Error bounds on the dipole moment μ_z of BeAl⁺

BeAl⁺ has a bond of 2.84 Å, with z pointing from Be to Al. Ĥ is the Coulomb Hamiltonian of 4 electrons in all 16 6-31G orbitals outside a frozen core of 12 electrons, where Hartree–Fock (RHF) fills 5σ² 6σ². Its rounded integrals define a finite-basis problem, not the continuum one. Energies are in mEh, with totals counted from E(RHF) = −256.232 Eh. The Fock levels are 5σ −640 (77% on Al), 6σ −485 (61% on Be), 7σ −173, 2π −173, 3π −87 (82% on Be), 8σ −25, 9σ 55, 4π 133, 10σ 141, 11σ 265, 5π 280 and 12σ 399. Percentages are uncertified weights of orbitals on atoms and, below, of vectors in excitations i → a of the RHF determinant (only the largest are listed).

ψ is the lowest of 1568 ¹A₁ states (in C₂v), and A is the dipole moment μ_z, Σqz over all charges q, about the centre of nuclear charge (in D). Operators are projected on these states. Enclose ⟨A⟩ in ψ from the means E, a and standard deviations σ, Δ of Ĥ, A in trial states φ: Ritz vectors in the Hartree–Fock determinant's Krylov spaces. A sharp floor under the second level may be used. Bounds are rounded outwards. Widths are taken from the printed bounds; other table entries, intermediate steps and diagnostics use unrounded values.

As an exception, ratios quoted in the text come from the printed numbers. Bounds on sin θ are rounded up, and the worst-case cos θ down.

The one-electron matrix of A has the rounded eigenvalues −12.15, −6.47, …, 13.04, 17.31, and the frozen electrons add −11.23. Filling the unrounded ones from either end with 2 pairs gives A₋ = −48.5 ≤ A ≤ A₊ = 49.5. Shell by shell, RHF gives −11.231 (frozen electrons) − 2×0.344 (5σ) + 2×4.766 (6σ) ≈ −2.39. The determinant's Δ² = 2×6.46² (6σ → 7σ) + 2×0.993² (5σ → 7σ) + 2×0.908² (6σ → 8σ) + … ≈ 9.41², and its σ² = 212² is 9.7% 5σ 6σ → 2π 3π, 8.9% 5σ² → 2π² and 8.5% 6σ² → 3π². The second ¹A₁ level (80% 6σ → 7σ), rounded down, is β = 93. A verified Cholesky factorization of Ĥ − β plus a rank-one term proves that only ψ lies below it (this step needs the whole matrix, and is not timed below).

Write ψ = φ cos θ + χ sin θ, with χ ⊥ φ. Any admixture of levels above β adds to the spread of φ's energy, so (Temple, Eckart) tan θ ≤ σ/(β − E), which for Krylov 2 is 103.6/(93 + 61.5): at worst, sin θ = 0.557 and cos θ = 0.8305. If B ⪰ 0 has mean b in φ, Cauchy–Schwarz gives ⟨B⟩ ≥ ⟨ψ|B|φ⟩²/b ≥ (b cos θ − Δ sin θ)²/b for a positive bracket (Weinhold). Here a = −2.23 and Δ = 8.760. For B = A + 48.5 the bracket is 46.27×0.8305 − 8.760×0.557 = 33.55, so ⟨A⟩ ≥ −48.5 + 33.55²/46.27 ≈ −24.2. For B = 49.5 − A the bracket is 51.73×0.8305 − 8.760×0.557 = 38.08, so ⟨A⟩ ≤ 49.5 − 38.08²/51.73 ≈ 21.5.

The same steps for each trial state, with the milliseconds taken to find it, give:
φ | dimension | ms | E | σ | a | Δ | sin θ ≤ | lower | upper
RHF | 1 | <0.1 | 0.0 | 212 | −2.39 | 9.41 | 0.917 | −46.4 | 46.7
Krylov 2 | 2 | 4 | −61.5 | 104 | −2.23 | 8.76 | 0.557 | −24.2 | 21.5
Krylov 4 | 4 | 9 | −75.8 | 34.2 | −1.66 | 8.09 | 0.199 | −6.7 | 3.5
Krylov 6 | 6 | 14 | −77.3 | 18.4 | −1.24 | 7.85 | 0.108 | −3.5 | 1.1
Krylov 8 | 8 | 18 | −77.7 | 8.44 | −0.92 | 7.75 | 0.0495 | −1.9 | 0.0
Krylov 12 | 12 | 26 | −77.8 | 1.23 | −0.74 | 7.76 | 0.00723 | −0.86 | −0.62
Krylov 16 | 16 | 35 | −77.8 | 0.226 | −0.720 | 7.76 | 0.00133 | −0.741 | −0.699
Krylov 24 | 24 | 52 | −77.8 | 0.00397 | −0.71819 | 7.76 | 2.33×10⁻⁵ | −0.71856 | −0.71782

The RHF value, −2.387157, is first excluded by Krylov 8, and Krylov 24 proves that correlation in this space raises ⟨A⟩ by 1.66859 to 1.66934 D. ⟨A⟩ is negative, as Krylov 12 is the first to prove. The width at Krylov 24 is 0.044% of 1.67, the distance from RHF's −2.39 to the uncertified true −0.72.

Diagonalization (uncertified) gives E₀ = −77.78 and ⟨A⟩ = −0.718166, and locates the slack. For some of the trial states, the table compares the bound on sin θ that an exact E₀ would allow with the true value, and then shows what the error χ is made of and how much it changes ⟨A⟩:
φ | E − E₀ | Eckart's √((E − E₀)/(β − E₀)) | true sin θ | χ | cosine of χ and (A − a)φ | linear term, sin 2θ ⟨χ, Aφ⟩ | ⟨A⟩ − a
Krylov 2 | 16 | 0.31 | 0.20 | 68% doubles | 0.44 | 1.5 | 1.5
Krylov 4 | 2.0 | 0.11 | 0.087 | 52% singles | 0.70 | 0.98 | 0.94
Krylov 6 | 0.51 | 0.055 | 0.045 | 69% singles | 0.75 | 0.53 | 0.53
Krylov 8 | 0.098 | 0.024 | 0.018 | 69% singles | 0.74 | 0.21 | 0.21
Krylov 12 | 0.0021 | 0.0036 | 0.0026 | 61% doubles | 0.55 | 0.023 | 0.023

At Krylov 4, the bound on sin θ is 2.3 times the truth: it allows for an error only 171 above E₀, while the root-mean-square excitation is 394.

With Krylov 24's sin θ ≤ 2.33×10⁻⁵, other observables are bounded too:
observable | range | RHF | a | Δ | lower | upper
spatial extent, Σr² over the 4 active electrons, about the centre of nuclear charge (in a₀²) | [23, 195] | 57.0243 | 58.9437 | 17.7 | 58.9428 | 58.9446
quadrupole moment Θ_zz, ½Σq(3z² − r²) over all charges q, about the centre of nuclear charge (in ea₀²) | [−105, 62] | 9.361 | 7.1118 | 15.7 | 7.1110 | 7.1126

Varying Be–Al, with new orbitals, Krylov 24 gives:
Be–Al | β − E | σ | sin θ ≤ | range | a | Δ | lower | upper
2.50 Å | 160 | 0.00546 | 3.42×10⁻⁵ | [−46.2, 46.4] | −1.3872 | 7.70 | −1.3878 | −1.3867
2.84 Å | 171 | 0.00397 | 2.33×10⁻⁵ | [−48.5, 49.5] | −0.71819 | 7.76 | −0.71856 | −0.71782
3.30 Å | 160 | 0.00501 | 3.13×10⁻⁵ | [−52, 54] | 0.56259 | 7.68 | 0.56211 | 0.56308
3.80 Å | 149 | 0.00344 | 2.32×10⁻⁵ | [−56, 59] | 1.97238 | 7.44 | 1.97203 | 1.97273
4.50 Å | 140 | 0.00254 | 1.81×10⁻⁵ | [−61, 66] | 3.64132 | 7.03 | 3.64106 | 3.64158

So ⟨A⟩ rises at each step from 2.50 Å to 4.50 Å, and it has opposite signs at 2.84 Å and 3.30 Å.